Temple's bound for an excited level of H₄³⁺ as a piece of the triangular lattice

Nuclei 1–4, each of charge 1, are fixed in the xy plane at (0,0), (1,1), (3,1) and (5,1), with x in units of 1 and y in units of √3. An electron in ℝ³, at distances r₁, …, r₄ from them, has H = −½Δ − 1/r₁ − 1/r₂ − 1/r₃ − 1/r₄ in atomic units. We enclose the lowest level E that transforms like z under Cs, about the centroid, from a trial function's mean ⟨H⟩ and variance σ².

Bounds are rounded outwards (lower ones down, upper ones up), and gaps come from the printed numbers. Each basis's ⟨H⟩ and Eckart's numerator are rounded up, and ρ and Eckart's denominator down.

The point group is Cs, and no two sites are equivalent. The distances, which the sums use unrounded, are
site | to 1 | to 2 | to 3 | to 4 | others' charge/distance, summed
1 | 0 | 2 | 3.46 | 5.29 | 0.978
2 | 2 | 0 | 2 | 4 | 1.25
3 | 3.46 | 2 | 0 | 2 | 1.29
4 | 5.29 | 4 | 2 | 0 | 0.939

All trial functions below have E's symmetry. If ρ is at most the next level of that symmetry, then ⟨(H−E)(H−ρ)⟩ ≥ 0, so E ≥ ⟨H⟩ − σ²/(ρ − ⟨H⟩) once ⟨H⟩ < ρ. Birman–Schwinger with N Sturmian shells on each of the 4 sites and a bounded tail certifies these floors under the first three such levels:
N | lowest | second | third | time
2 | −1.27 | −1.17 | −1.06 | 20 ms
4 | −1.05 | −0.827 | −0.681 | 10 ms
6 | −1.04 | −0.792 | −0.662 | 30 ms
8 | −1.03 | −0.787 | −0.660 | 90 ms
12 | −1.03 | −0.786 | −0.659 | 1.3 s
13 | −1.028 | −0.7854 | −0.6589 | 2.7 s
So take ρ = −0.786.

Now give each site Gaussians with exponents 0.01×2.5ʲ, j = 0–16 for p, 0–7 for d and 2–5 for f, and keep their combinations of that symmetry; the interval integrals take 3.5 s. Temple uses the Ritz vector, and Lehmann's bound is Temple's maximized over the basis, which grows in j or in angular momentum, whichever gives the smaller σ². The split is the percentage of σ² within 0.12 of a site, from 0.12 to 1.2, and beyond 1.2 (uncertified).
basis | size | ⟨H⟩ | σ² ≤ | split | Temple | Lehmann | its gap/(−E)
p, j≤4 | 20 | −1.0201 | 0.0176 | 1/64/35 | −1.096 | −1.087 | 6.5%
p, j≤6 | 28 | −1.0226 | 0.00644 | 3/37/60 | −1.050 | −1.045 | 2.2%
pd, j≤6 | 84 | −1.02770 | 0.00161 | 11/68/21 | −1.0344 | −1.0342 | 0.63%
pd, j≤8 | 100 | −1.02772 | 0.000549 | 10/30/60 | −1.0300 | −1.0299 | 0.21%
pdf, j≤8 | 148 | −1.027887 | 0.000112 | 55/25/20 | −1.02836 | −1.02833 | 0.043%
pdf, j≤11 | 160 | −1.027887 | 3.05×10⁻⁵ | 5/21/74 | −1.02802 | −1.02800 | 0.011%
pdf, j≤16 | 180 | −1.027887 | 2.92×10⁻⁵ | 1/22/77 | −1.02801 | −1.02799 | 0.010%
In the last row Temple's bound is 2.92×10⁻⁵/0.242 ≈ 0.00012 under ⟨H⟩, and doesn't beat the Sturmian floor −1.028.

Raising the top exponent from 15 to 238 divides σ² by 3.7 and lifts Temple's bound by 0.00034, while the unrounded ⟨H⟩ moves by 3×10⁻⁷.

Leaving out some of the 180 functions moves the two unrounded bounds as follows:
left out | ⟨H⟩ rises by | Lehmann falls by
j>8 | 3.3×10⁻⁷ | 0.00034
exponents up to 0.025 | 1.4×10⁻⁶ | 7.7×10⁻⁶
d | 0.0016 | 0.0027
f | 0.00016 | 0.0015
those on {1} | 0.00069 | 0.00061
those on {2} | 0.0016 | 0.0043
those on {3} | 0.0026 | 0.0062
those on {4} | 0.00023 | 0.00047

The second level's floor from N = 2, −1.17, is under E itself and can't serve as ρ. With ρ = −0.827 from N = 4, Temple's last gap would be 0.00015 in place of 0.00012. Lehmann's method with two levels under ρ = −0.659 gives E ≥ −1.02796. Its floor for the second level of this symmetry, with the second Ritz value, puts that level in [−0.78524, −0.78511], which is [0.24264, 0.24285] above E. By Eckart's inequality, at most (⟨H⟩ − E)/(ρ − E) ≤ 7.3×10⁻⁵/0.241 ≤ 0.00031 of the last Ritz vector's squared norm lies outside the true state. Altogether −1.02796 ≤ E ≤ −1.027887.